Ranking nine arrangements of He₂H₂⁴⁺ at R = 1.5 bohr

Two electrons (three for doublets and quartets) move in the continuum around fixed charges Z = 2, 2, 1 and 1. In atomic units Ĥ is the sum of h = −∇²/2 − ΣZ/r for each electron and the Coulomb energies among the electrons and among the centres. With R = 1.5, the shapes are:
(a) He(1), He(2) and H(1) form an equilateral triangle of side R, and H(2) is a distance 2R beyond H(1), on the line from the triangle's centre (C2v, in the yz plane)
(b) H(1), He(1), He(2) and H(2) form a chain with bonds R, bond angles of 120° and a dihedral angle of 0° (C2v, in the yz plane)
(c) He(1), H(1), H(2) and He(2) form a chain with bonds R, bond angles of 120° and a dihedral angle of 0° (C2v, in the yz plane)
(d) H(1), He(1), He(2) and H(2) form a chain with bonds R, bond angles of 120° and a dihedral angle of 180° (C2h)
(e) He(1), H(1), H(2) and He(2) form a chain with bonds R, bond angles of 120° and a dihedral angle of 180° (C2h)
(f) the bonds He(1)–He(2) and H(1)–H(2) have length R and are perpendicular to each other and to the line between their midpoints, which are R apart (C2v, with He(1) at (0.75, 0, −0.50))
(g) the bonds He(1)–He(2) and H(1)–H(2) have length R and are perpendicular to each other and to the line between their midpoints, which are 3R/2 apart (C2v, with He(1) at (0.75, 0, −0.75))
(h) two equilateral triangles of side R share the edge H(1)–H(2) and have their tips at He(1) and He(2), with a dihedral angle of 120° (C2v, with H(1) at (0.75, 0, −0.43))
(i) two equilateral triangles of side R share the edge He(1)–He(2) and have their tips at H(1) and H(2), with a dihedral angle of 120° (C2v, with He(1) at (0.75, 0, −0.22))
How are their lowest singlets, triplets, doublets and quartets ordered?

Bounds are rounded outwards (lower ones down, upper ones up). Widths come from the printed bounds.

Each shape's own Coulomb energy, and certified bounds on its lowest one-electron levels, are:

shape | centres' energy | lower bounds on the levels of h
(a) | 2·2/1.5 + 4/1.5 + 1/3 + 2·2/4.364 ≈ 6.583 | 1a₁ −4.621, 1b₂ −3.682, 2a₁ −2.855
(b) | 2·2/1.5 + 4/1.5 + 2·2/2.598 + 1/3 ≈ 7.206 | 1a₁ −4.698, 1b₂ −3.906, 2a₁ −2.784
(c) | 1/1.5 + 2·2/1.5 + 2·2/2.598 + 4/3 ≈ 6.206 | 1a₁ −3.894, 1b₂ −3.727, 2a₁ −2.914
(d) | 2·2/1.5 + 4/1.5 + 2·2/2.598 + 1/3.969 ≈ 7.125 | 1ag −4.687, 1bu −3.897, 2bu −2.660
(e) | 1/1.5 + 2·2/1.5 + 2·2/2.598 + 4/3.969 ≈ 5.881 | 1ag −3.710, 1bu −3.606, 2ag −2.872
(f) | 1/1.5 + 4/1.5 + 4·2/1.837 ≈ 7.688 | 1a₁ −4.822, 1b₁ −3.879, 2a₁ −3.241
(g) | 1/1.5 + 4/1.5 + 4·2/2.4875 ≈ 6.549 | 1a₁ −4.481, 1b₁ −3.607, 2a₁ −2.952
(h) | 1/1.5 + 4·2/1.5 + 4/2.25 ≈ 7.778 | 1a₁ −4.606, 1b₂ −4.078, 2a₁ −2.994
(i) | 4·2/1.5 + 4/1.5 + 1/2.25 ≈ 8.444 | 1a₁ −5.092, 1b₁ −4.084, 1b₂ −3.190

The electrons' repulsion is positive, so filling those levels gives a lower bound, called bare. Bazley's bound restores part of the repulsion, by the Cauchy–Schwarz inequality 1/r₁₂ ≥ (Q r₁₂ Q)⁻¹ on a set Q of orbital pairs. Correlated Gaussians give the upper bound. If that lies below Bazley's bound ρ on the next level of the same symmetry (or a later one, if several are treated together), their residual, weighted by the inverse kinetic energy, gives a third lower bound (Temple and Lehmann). The lowest singlet has no node and so is totally symmetric, while for other spins the lower bounds are taken over every symmetry and Gaussians are tried in the likeliest. The leading configurations' weights are uncertified. Energies below include the centres' own, unrounded. Each enclosure's width is divided by the difference between the table's highest and lowest upper bounds, and braces group overlapping enclosures.

singlet | lowest found | bare | Bazley | best enclosure | width
(a) | ¹A₁ (1a₁)² 96% | −2.659 | −1.737 | [−1.6914478, −1.6914361] | 0.0011%
(b) | ¹A₁ (1a₁)² 94% | −2.190 | −1.293 | [−1.2491807, −1.2491620] | 0.0018%
(c) | ¹A₁ (1a₁)² 72% | −1.582 | −1.081 | [−1.0714800, −1.0714267] | 0.0051%
(d) | ¹Ag (1ag)² 94% | −2.250 | −1.356 | [−1.3092791, −1.3092662] | 0.0012%
(e) | ¹Ag (1ag)² 63% | −1.540 | −1.146 | [−1.1417068, −1.1416627] | 0.0042%
(f) | ¹A₁ (1a₁)² 96% | −1.957 | −1.047 | [−1.003641, −1.003525] | 0.011%
(g) | ¹A₁ (1a₁)² 95% | −2.413 | −1.506 | [−1.4597899, −1.4597045] | 0.0082%
(h) | ¹A₁ (1a₁)² 92% | −1.435 | −0.677 | [−0.648517, −0.648374] | 0.014%
(i) | ¹A₁ (1a₁)² 96% | −1.740 | −0.807 | [−0.76275398, −0.76274512] | 0.00085%

So (a) < (g) < (d) < (b) < (e) < (c) < (f) < (i) < (h), with (a) the lowest of these by at least 0.2316462. Of 36 comparisons with the upper bounds, the bare bounds settle 4, Bazley's 36 and the best 36. Without the centres' energy the order is (i) < (f) < (b) < (d) < (h) < (a) < (g) < (c) < (e).

triplet | lowest found | bare | Bazley | best enclosure | width
(a) | ³B₂ 1a₁ 1b₂ over 99% | −1.720 | −1.081 | [−1.06201901, −1.06201008] | 0.00084%
(b) | ³B₂ 1a₁ 1b₂ 99% | −1.398 | −0.789 | [−0.7728824, −0.7728649] | 0.0016%
(c) | ³B₂ 1a₁ 1b₂ over 99% | −1.415 | −1.041 | [−1.0341111, −1.0340978] | 0.0013%
(d) | ³Bu 1ag 1bu 99% | −1.460 | −0.855 | [−0.8372922, −0.8372740] | 0.0017%
(e) | ³Bu 1ag 1bu 99% | −1.436 | −1.133 | [−1.1294434, −1.1294293] | 0.0013%
(f) | ³B₁ 1a₁ 1b₁ over 99% | −1.014 | −0.377 | [−0.3587456, −0.3586768] | 0.0065%
(g) | ³B₁ 1a₁ 1b₁ 99% | −1.539 | −0.912 | [−0.8943318, −0.8942752] | 0.0053%
(h) | ³B₂ 1a₁ 1b₂ 99% | −0.907 | −0.387 | [−0.3681332, −0.3680965] | 0.0035%
(i) | ³B₁ 1a₁ 1b₁ over 99% | −0.732 | −0.079 | [−0.06667099, −0.06666561] | 0.00051%

So (e) < (a) < (c) < (g) < (d) < (b) < (h) < (f) < (i), with (e) the lowest of these by at least 0.06741029. Of 36 comparisons with the upper bounds, the bare bounds settle 12, Bazley's 35 and the best 36. Without the centres' energy the order is (i) < (h) < (f) < (b) < (d) < (a) < (g) < (c) < (e).

doublet | lowest found | bare | Bazley | best enclosure | width
(a) | ²B₂ | −6.341 | −3.914 | [−3.81260, −3.80926] | 0.60%
(b) | ²B₂ | −6.096 | −3.741 | [−3.6597, −3.6383] | 3.9%
(c) | ²B₂ | −5.309 | −3.617 | [−3.56015, −3.55289] | 1.3%
(d) | ²Bu | −6.147 | −3.808 | [−3.69424, −3.68783] | 1.2%
(e) | ²Bu | −5.146 | −3.629 | [−3.5978, −3.5681] | 5.4%
(f) | ²B₁ | −5.836 | −3.437 | [−3.3524, −3.3386] | 2.5%
(g) | ²B₁ | −6.020 | −3.635 | [−3.5542, −3.5311] | 4.2%
(h) | ²B₂ | −5.513 | −3.422 | [−3.35076, −3.34318] | 1.4%
(i) | ²B₁ | −5.824 | −3.358 | [−3.26239, −3.25491] | 1.3%

So (a) < (d) < (b) < (e) < {(c), (g)} < {(f), (h)} < (i), with (a) the lowest of these by at least 0.11502. Of 36 comparisons with the upper bounds, the bare bounds settle 0, Bazley's 29 and the best 34. Without the centres' energy the order is (i) < (h) < (f) < (b) < (d) < (a) < (g) < (c) < (e).

quartet | lowest found | bare | Bazley | best enclosure | width
(a) | ⁴B₂ | −4.575 | −2.797 | [−2.76636, −2.75795] | 0.82%
(b) | ⁴B₂ | −4.182 | −2.521 | [−2.521, −2.4838] | 3.6%
(c) | ⁴B₂ | −4.329 | −2.991 | [−2.97308, −2.97036] | 0.26%
(d) | ⁴Ag | −4.120 | −2.453 | [−2.4207, −2.4052] | 1.5%
(e) | ⁴Bu | −4.308 | −3.069 | [−3.05837, −3.04920] | 0.89%
(f) | ⁴B₁ | −4.255 | −2.505 | [−2.47744, −2.46984] | 0.74%
(g) | ⁴B₁ | −4.491 | −2.958 | [−2.93421, −2.92929] | 0.48%
(h) | ⁴B₂ | −3.901 | −2.234 | [−2.2151, −2.1968] | 1.8%
(i) | ⁴A₂ | −3.922 | −2.059 | [−2.02602, −2.01987] | 0.60%

So (e) < (c) < (g) < (a) < (b) < (f) < (d) < (h) < (i), with (e) the lowest of these by at least 0.07612. Of 36 comparisons with the upper bounds, the bare bounds settle 0, Bazley's 35 and the best 36. Without the centres' energy the order is (i) < (f) < (h) < (b) < (d) < (g) < (a) < (c) < (e).